Three-index conditions on a few orbitals: 1,4-azaborine (C₄H₆BN), (10e, 10o)

The model geometry is planar C2v, with these bond lengths in Å: B–C1, B–C4 1.52; C1–C2, C3–C4 1.35; C2–N, C3–N 1.36; B–H1 1.17; C1–H2, C4–H6 1.08; C2–H3, C3–H5 1.08; N–H4 1.01. Angles: C4–B–C1 113°, C2–C1–B 120°, H2–C1–B 124°, H3–C2–C1 124°. H is the Coulomb Hamiltonian of 10 electrons in the 10 natural orbitals of a ¹A₁ CASSCF/6-31G solution, with 16 inner orbitals (10 a₁, 6 b₂) kept full. This finite model is defined by its integrals in double precision, and its lower bounds say nothing about the continuum.

Orbitals (C2v labels; main atomic weights):
1 (a₁): σ(B–C); C1/C4 2p 44%, B 2s 20%, B 2p 19%
2 (b₂): σ(B–C); C1/C4 2p 41%, B 2p 40%
3 (b₁): π(C–N); N 2p 67%, C2/C3 2p 31%
4 (b₁): π(B–C, C–C); C1/C4 2p 57%, B 2p 21%
5 (a₂): π(C–C); C2/C3 2p 58%, C1/C4 2p 42%
6 (a₂): π*(C–C); C1/C4 2p 58%, C2/C3 2p 42%
7 (b₁): π*(C–C, C–N); C2/C3 2p 59%, N 2p 22%
8 (b₁): π*(B–C); B 2p 65%, C1/C4 2p 29%
9 (a₁): σ*(B–C); B 2s 43%, C1/C4 2p 21%, C1/C4 2s 18%
10 (b₂): σ*(B–C); B 2p 54%, C1/C4 2p 22%

The determinant Φ with occupations |2222200000⟩ lies at −234.0095 hartree. E is H's lowest singlet eigenvalue, in millihartree (mEh) from there, and −E will be called the correlation energy. On which orbitals must T1 and T2′ be imposed to mend the DQG lower bound?

Energy bounds are rounded outwards (lower ones down, upper ones up). The gaps and percentages that follow come from the printed numbers.

⟨H⟩ is linear in the one- and two-electron density matrices (the moments), so its minimum under conditions that every state obeys is a lower bound, here certified in interval arithmetic. The minimizing moments are called the optimum. With annihilators a, occupations n = a†a and their total N, ⟨B†B⟩ ≥ 0 for any linear combination B of monomials aa (D), a†a† (Q) or a†a (G). For aaa (T1) or a†aa (T2), the three-electron terms cancel in ⟨B†B + BB†⟩ ≥ 0. T2′ is ⟨B†B + CC†⟩ ≥ 0, where C is of type a†aa and B adds single annihilators to it. The moments are spin-invariant, and obey the sum rules ⟨X(N − 10)⟩ = ⟨XS_z⟩ = 0 for X = 1 or a†a.

Full CI (4,956 ¹A₁ functions) gives a state Ψ with the leading weights |2222200000⟩ 0.909, |2221111000⟩ 0.015, |2222020000⟩ 0.011, |2212111000⟩ 0.0067, |2220220000⟩ 0.0064, |2222002000⟩ 0.0063 and occupations 1.985, 1.979, 1.979, 1.939, 1.930, 0.075, 0.058, 0.021, 0.019, 0.015. Ψ proves E ≤ −101.225 and is numerically exact, so a lower bound's gap to that is its own slack. DQG gives E ≥ −121.6 in 0.3 s, a gap of 20.375 mEh, or 20% of the correlation energy.

Restricted to k orbitals, T1 and T2′ are matrices with one row for each operator, or k(2k² − k + 1) spin-adapted rows. The DQG optimum, with (uncertified) occupations 1.979, 1.974, 1.966, 1.929, 1.917, 0.090, 0.069, 0.034, 0.024, 0.019, violates them by over 10⁻⁵ on 7 of the 45 pairs, 61 of the 120 triples and 182 of the 210 quadruples of orbitals. An eigenvalue is the least value of a condition's mean square over B with coefficients of norm 1. Each line below adds the conditions on one of the most violated sets to DQG, or on all sets of a size at once, as separate matrices.
orbitals | rows | lowest eigenvalue | E ≥ | DQG gap closed
{4,5} | 14 | −0.0036 | −121.6 | 0%
{1,4} | 14 | −0.0015 | −121.6 | 0%
{4,5,8} | 48 | −0.0069 | −121.5 | 0.5%
{3,4,5} | 48 | −0.0059 | −121.5 | 0.5%
{4,7,8} | 48 | −0.0054 | −121.5 | 0.5%
{3,4,5,8} | 116 | −0.010 | −121.4 | 1.0%
{4,5,7,8} | 116 | −0.0095 | −121.3 | 1.5%
{4,5,6,7} | 116 | −0.0090 | −120.78 | 4.0%
{4,5,6,8} | 116 | −0.0088 | −121.5 | 0.5%
all pairs | 630 | – | −121.6 | 0%
all triples | 5760 | – | −121.14 | 2.3%

Now grow the best of those quadruples, 4 [π(B–C, C–C)], 5 [π(C–C)], 6 [π*(C–C)] and 7 [π*(C–C, C–N)], by adding each time the orbital that exposes the lowest eigenvalue. The DQG optimum violates T1 on the set. Take B₁ = a₇↓a₇↑a₅↑, B₂ = a₇↓a₆↑a₄↑ and B₃ = a₆↓a₆↑a₅↑ (braces are anticommutators).
rounded mean of | Ψ | DQG
{B₁†, B₁} = n₅↑n₇↑n₇↓ + (1−n₅↑)(1−n₇↑)(1−n₇↓) = 1 − n₅↑ − n₇↑ − n₇↓ + n₅↑n₇↑ + n₅↑n₇↓ + n₇↑n₇↓ | 0.0262 | 0.0280
{B₂†, B₂} = n₄↑n₆↑n₇↓ + (1−n₄↑)(1−n₆↑)(1−n₇↓) | 0.0195 | 0.0166
{B₃†, B₃} = n₅↑n₆↑n₆↓ + (1−n₅↑)(1−n₆↑)(1−n₆↓) | 0.0155 | 0.0106
{B₁†, B₂} = [n₇↓ + (1−n₇↓)]a†₅↑a†₇↑a₆↑a₄↑ = a†₅↑a†₇↑a₆↑a₄↑ | 0.0111 | 0.0124
{B₁†, B₃} = [n₅↑ + (1−n₅↑)]a†₇↑a†₇↓a₆↓a₆↑ = a†₇↑a†₇↓a₆↓a₆↑ | 0.0135 | 0.0154
{B₂†, B₃} = [n₆↑ + (1−n₆↑)]a†₄↑a†₇↓a₆↓a₅↑ = a†₄↑a†₇↓a₆↓a₅↑ | 0.0120 | 0.0128
For B = B₁ + 2B₂ − 4B₃, the last column gives ⟨B†B + BB†⟩ = 0.0280 + 4×0.0166 + 16×0.0106 + 4×0.0124 − 8×0.0154 − 16×0.0128 = −0.0144, against 0.0966 in Ψ.
The DQG optimum violates T2′ on the set. Take B₁ = a†₆↓a₇↑a₄↑ and B₂ = a†₇↓a₇↑a₅↑.
rounded mean of | Ψ | DQG
{B₁†, B₁} = n₄↑(1−n₆↓)n₇↑ + (1−n₄↑)n₆↓(1−n₇↑) = n₆↓ − n₄↑n₆↓ + n₄↑n₇↑ − n₆↓n₇↑ | 0.021 | 0.013
{B₂†, B₂} = n₅↑n₇↑(1−n₇↓) + (1−n₅↑)(1−n₇↑)n₇↓ | 0.012 | 0.004
{B₁†, B₂} = −[n₇↑ + (1−n₇↑)]a†₄↑a†₇↓a₆↓a₅↑ = −a†₄↑a†₇↓a₆↓a₅↑ | −0.012 | −0.013
In the last column the cross term's size exceeds the Cauchy–Schwarz limit √(0.013×0.004) = 0.007. For B = B₁ + B₂, ⟨B†B + BB†⟩ = 0.013 + 0.004 − 2×0.013 = −0.009, against 0.009 in Ψ. With 116 rows on {4,5,6,7} (0.3 s), E ≥ −120.78: 4.0% of the DQG gap is closed.

Adding orbital 1, 2, 3, 8, 9 or 10 would expose an eigenvalue of −0.0024, −0.0021, −0.012, −0.0078, −0.00063 or −0.00097, so 3 [π(C–N)] is next. The previous optimum violates T1 on the enlarged set. Take B₁ = a₆↑a₄↑a₃↑ and B₂ = a₇↑a₅↑a₃↑.
rounded mean of | Ψ | optimum
{B₁†, B₁} = n₃↑n₄↑n₆↑ + (1−n₃↑)(1−n₄↑)(1−n₆↑) = 1 − n₃↑ − n₄↑ − n₆↑ + n₃↑n₄↑ + n₃↑n₆↑ + n₄↑n₆↑ | 0.0189 | 0.0172
{B₂†, B₂} = n₃↑n₅↑n₇↑ + (1−n₃↑)(1−n₅↑)(1−n₇↑) | 0.0099 | 0.0045
{B₁†, B₂} = [n₃↑ + (1−n₃↑)]a†₄↑a†₆↑a₇↑a₅↑ = a†₄↑a†₆↑a₇↑a₅↑ | 0.0111 | 0.0114
In the last column the cross term's size exceeds the Cauchy–Schwarz limit √(0.0172×0.0045) = 0.0088. For B = B₁ − 2B₂, ⟨B†B + BB†⟩ = 0.0172 + 4×0.0045 − 4×0.0114 = −0.0104, against 0.0141 in Ψ.
The previous optimum violates T2′ on the enlarged set. Take B₁ = a†₄↓a₆↑a₃↑ and B₂ = a†₃↓a₆↑a₃↑.
rounded mean of | Ψ | optimum
{B₁†, B₁} = n₃↑(1−n₄↓)n₆↑ + (1−n₃↑)n₄↓(1−n₆↑) = n₄↓ − n₃↑n₄↓ + n₃↑n₆↑ − n₄↓n₆↑ | 0.0188 | 0.0183
{B₂†, B₂} = n₃↑(1−n₃↓)n₆↑ + (1−n₃↑)n₃↓(1−n₆↑) | 0.0024 | 0.0007
{B₁†, B₂} = −[n₃↑n₆↑ − (1−n₃↑)(1−n₆↑)]a†₃↓a₄↓ = (1 − n₃↑ − n₆↑)a†₃↓a₄↓ | −0.0049 | −0.0066
In the last column the cross term's size exceeds the Cauchy–Schwarz limit √(0.0183×0.0007) = 0.0036. For B = B₁ + 2B₂, ⟨B†B + BB†⟩ = 0.0183 + 4×0.0007 − 4×0.0066 = −0.0053, against 0.0088 in Ψ. With 230 rows on {3,4,5,6,7} (0.4 s), E ≥ −117.79: 19% of the DQG gap is closed.

Adding orbital 1, 2, 8, 9 or 10 would expose an eigenvalue of −0.0058, −0.0076, −0.0098, −0.0042 or −0.0025, so 8 [π*(B–C)] is next. The previous optimum violates T1 on the enlarged set. Take B₁ = a₆↑a₅↑a₃↑ and B₂ = a₈↑a₄↑a₃↑.
rounded mean of | Ψ | optimum
{B₁†, B₁} = n₃↑n₅↑n₆↑ + (1−n₃↑)(1−n₅↑)(1−n₆↑) = 1 − n₃↑ − n₅↑ − n₆↑ + n₃↑n₅↑ + n₃↑n₆↑ + n₅↑n₆↑ | 0.0127 | 0.0092
{B₂†, B₂} = n₃↑n₄↑n₈↑ + (1−n₃↑)(1−n₄↑)(1−n₈↑) | 0.0039 | 0.0024
{B₁†, B₂} = [n₃↑ + (1−n₃↑)]a†₅↑a†₆↑a₈↑a₄↑ = a†₅↑a†₆↑a₈↑a₄↑ | −0.0058 | −0.0063
In the last column the cross term's size exceeds the Cauchy–Schwarz limit √(0.0092×0.0024) = 0.0047. For B = B₁ + 2B₂, ⟨B†B + BB†⟩ = 0.0092 + 4×0.0024 − 4×0.0063 = −0.0064, against 0.0051 in Ψ.
The previous optimum violates T2′ on the enlarged set. Take B₁ = a†₄↓a₈↑a₆↑, B₂ = a†₅↓a₈↑a₇↑ and B₃ = a†₆↓a₈↑a₄↑.
rounded mean of | Ψ | optimum
{B₁†, B₁} = (1−n₄↓)n₆↑n₈↑ + n₄↓(1−n₆↑)(1−n₈↑) = n₄↓ − n₄↓n₆↑ − n₄↓n₈↑ + n₆↑n₈↑ | 0.9412 | 0.9388
{B₂†, B₂} = (1−n₅↓)n₇↑n₈↑ + n₅↓(1−n₇↑)(1−n₈↑) | 0.9396 | 0.9362
{B₃†, B₃} = n₄↑(1−n₆↓)n₈↑ + (1−n₄↑)n₆↓(1−n₈↑) | 0.0149 | 0.0100
{B₁†, B₂} = −[n₈↑ + (1−n₈↑)]a†₅↓a†₆↑a₇↑a₄↓ = −a†₅↓a†₆↑a₇↑a₄↓ | −0.0120 | −0.0112
{B₁†, B₃} = −[n₈↑ + (1−n₈↑)]a†₆↑a†₆↓a₄↓a₄↑ = −a†₆↑a†₆↓a₄↓a₄↑ | 0.0801 | 0.0747
{B₂†, B₃} = [n₈↑ + (1−n₈↑)]a†₆↓a†₇↑a₅↓a₄↑ = a†₆↓a†₇↑a₅↓a₄↑ | −0.0703 | −0.0713
For B = B₁ − B₂ − 11B₃, the last column gives ⟨B†B + BB†⟩ = 0.9388 + 0.9362 + 121×0.0100 + 2×0.0112 − 22×0.0747 − 22×0.0713 = −0.1046, against 0.3989 in Ψ. With 402 rows on {3,4,5,6,7,8} (0.7 s), E ≥ −114.94: 33% of the DQG gap is closed.

Adding orbital 1, 2, 9 or 10 would expose an eigenvalue of −0.0067, −0.0088, −0.0056 or −0.0036, so 2 [σ(B–C)] is next. With 644 rows on {2,3,4,5,6,7,8} (0.8 s), E ≥ −114.45: 35% of the DQG gap is closed.

Adding orbital 1, 9 or 10 would expose an eigenvalue of −0.0073, −0.0068 or −0.0032, so 1 [σ(B–C)] is next. With 968 rows on {1,2,3,4,5,6,7,8} (1.5 s), E ≥ −112.34: 45% of the DQG gap is closed.

Adding orbital 9 or 10 would expose an eigenvalue of −0.0086 or −0.0043, so 9 [σ*(B–C)] is next. With 1,386 rows on {1,2,3,4,5,6,7,8,9} (3.3 s), E ≥ −108.92: 62% of the DQG gap is closed.

Orbital 10 [σ*(B–C)] comes last. With 1,910 rows on {1,2,3,4,5,6,7,8,9,10} (7.4 s), E ≥ −102.108: 96% of the DQG gap is closed, and 0.883 mEh (0.87% of the correlation energy) is left.

So 9 of the 10 orbitals, with 73% of the rows, bring 65% of what all 10 gain.